Building a superpotential for a harmonic trap with a Gaussian dimple, one function at a time

In the continuum in three dimensions, H = −½∇² + V(r) (ħ = 1, unit mass), with V(r) = r²/2 − 20e^(−0.5r²). Bound the lowest level E with ℓ = 0 and with ℓ = 1 by factorizing H. Errors are relative to the kinetic energy.

Bounds are rounded outwards (lower ones down, upper ones up). Errors come from the printed numbers, unless stated otherwise; those marked "under" are worst cases, rounded up.

For ℓ = 0 and any φ(r), let A = d/dr − 1/r + φ. On reduced radial functions H = ½A†A + L, where L = V + ½(φ′ + 2φ/r − φ²), so E ≥ inf L (Barta), as A†A ≥ 0. If the solution of Au = 0 has a finite norm and energy, it gives the upper bound ⟨L⟩. Maximizing inf L is a convex problem. Of 33 candidate terms, each step adds the one that does best and can be rounded and proved in interval arithmetic, with near ties going to the shorter formula. A few of the others, picked by rank, are compared with it, using unrounded and uncertified optima. The tables give each step's bounds, L at a few radii, and the time to round and prove the lower bound. Errors are measured from the middle of the node count's interval.

1. Alone, r/(4 + r²) leaves an error of 5.4%. Using r e^(−0.25r²) instead would make it 1.2 times as large, and using r/√(1 + r²) instead would make it 2.3 times as large. With φ = 17.5r/(4 + r²), L = 0.5r² + 26.25/(4 + r²) − 170.625r²/(4 + r²)² − 20e^(−0.5r²) ≥ −13.74, tightest at r ≈ 0.60. Here u = r (4 + r²)^(−8.75).
2. Adding r e^(−r²) removes 88% of the error. That gain would be 90% as large with r/√(4 + r²), under 1% with √(2 + r) and under 1% with a constant. With φ = 20.1r/(4 + r²) − 0.756r e^(−r²), L = 0.5r² + 30.15/(4 + r²) − 222.105r²/(4 + r²)² − 20e^(−0.5r²) − 1.134e^(−r²) + 0.756r²e^(−r²) + 15.1956r²e^(−r²)/(4 + r²) − 0.285768r²e^(−2r²) ≥ −13.598, tightest at r ≈ 0 and 0.74. Here u = r (4 + r²)^(−10.05) exp(−0.378e^(−r²)).
3. Adding r/√(4 + r²) removes 96% of the error. That gain would be 89% as large with r e^(−0.25r²), 33% with √(0.1 + r) and 18% with 1/r. With φ = 6.6r/(4 + r²) − 0.238r e^(−r²) + 5.7356r/√(4 + r²), φ′ = −6.6(2 + r)(r − 2)/(4 + r²)² + 0.238(2r² − 1)e^(−r²) + 22.9424/(4 + r²)^(3/2) and L ≥ −13.5803, tightest at r ≈ 0 and 0.75.
4. Adding r e^(−0.25r²) removes 98% of the error. That gain would be 98% as large with r. With φ = −7r/(4 + r²) + 0.0306r e^(−r²) + 8.9188r/√(4 + r²) + 1.54034r e^(−0.25r²), φ′ = 7(2 + r)(r − 2)/(4 + r²)² + 0.0306(1 − 2r²)e^(−r²) + 35.6752/(4 + r²)^(3/2) + 0.77017(2 − r²)e^(−0.25r²) and L ≥ −13.57949, tightest at r ≈ 0 and 0.61.

A validated node count gives −13.57947367 < E < −13.57947366, with a kinetic energy near 2.98.
step | lower | error | upper | error | L(0.09) | L(0.31) | L(0.54) | L(0.82) | L(1) | time
1 | −13.74 | 5.4% | −13.568 | 0.39% | −13.45 | −13.58 | −13.73 | −13.59 | −13.21 | 20 ms
2 | −13.598 | 0.62% | −13.57894 | 0.018% | −13.595 | −13.588 | −13.590 | −13.595 | −13.545 | 70 ms
3 | −13.5803 | 0.028% | −13.57947325 | 0.000014% | −13.58023 | −13.57973 | −13.57979 | −13.58012 | −13.57778 | 0.1 s
4 | −13.57949 | 0.00055% | −13.579473663 | under 3×10⁻⁷% | −13.579488 | −13.579476 | −13.579487 | −13.579466 | −13.579448 | 0.2 s

Refitting without one term multiplies the final unrounded error by 20 (r/(4 + r²)), 2.2 (r e^(−r²)), 180 (r/√(4 + r²)) and 52 (r e^(−0.25r²)).

For ℓ = 1, L = V + ½(φ′ + 4φ/r − φ²).

1. Alone, r/(4 + r²) leaves an error of 5.0%. Using r e^(−0.25r²) instead would make it 1.4 times as large, and using r/√(1 + r²) instead would make it 2.0 times as large. With φ = 17.4r/(4 + r²), L = 0.5r² + 43.5/(4 + r²) − 168.78r²/(4 + r²)² − 20e^(−0.5r²) ≥ −9.85, tightest at r ≈ 0.78. Here u = r² (4 + r²)^(−8.7).
2. Adding r e^(−r²) removes 83% of the error. That gain would be 96% as large with r/√(4 + r²). With φ = 19.5r/(4 + r²) − 0.738r e^(−r²), L = 0.5r² + 48.75/(4 + r²) − 209.625r²/(4 + r²)² − 20e^(−0.5r²) − 1.845e^(−r²) + 0.738r²e^(−r²) + 14.391r²e^(−r²)/(4 + r²) − 0.272322r²e^(−2r²) ≥ −9.659, tightest at r ≈ 0 and 0.90. Here u = r² (4 + r²)^(−9.75) exp(−0.369e^(−r²)).
3. Adding r/√(4 + r²) removes 96% of the error. That gain would be 90% as large with r e^(−0.25r²). With φ = 7.44r/(4 + r²) − 0.2487r e^(−r²) + 5.0798r/√(4 + r²), φ′ = −7.44(2 + r)(r − 2)/(4 + r²)² + 0.2487(2r² − 1)e^(−r²) + 20.3192/(4 + r²)^(3/2) and L ≥ −9.6221, tightest at r ≈ 0 and 0.87.

A validated node count gives −9.62044577 < E < −9.62044576, with a kinetic energy near 4.63.
step | lower | error | upper | error | L(0.2) | L(0.51) | L(0.76) | L(1.1) | L(2) | time
1 | −9.85 | 5.0% | −9.601 | 0.42% | −9.23 | −9.64 | −9.84 | −9.49 | −5.82 | 20 ms
2 | −9.659 | 0.83% | −9.6188 | 0.036% | −9.648 | −9.631 | −9.650 | −9.620 | −7.563 | 70 ms
3 | −9.6221 | 0.036% | −9.62044485 | 0.000020% | −9.6215 | −9.6206 | −9.6217 | −9.6196 | −9.6112 | 0.1 s

These factorizations alone put the excitation energy between 3.9573 and 3.9591.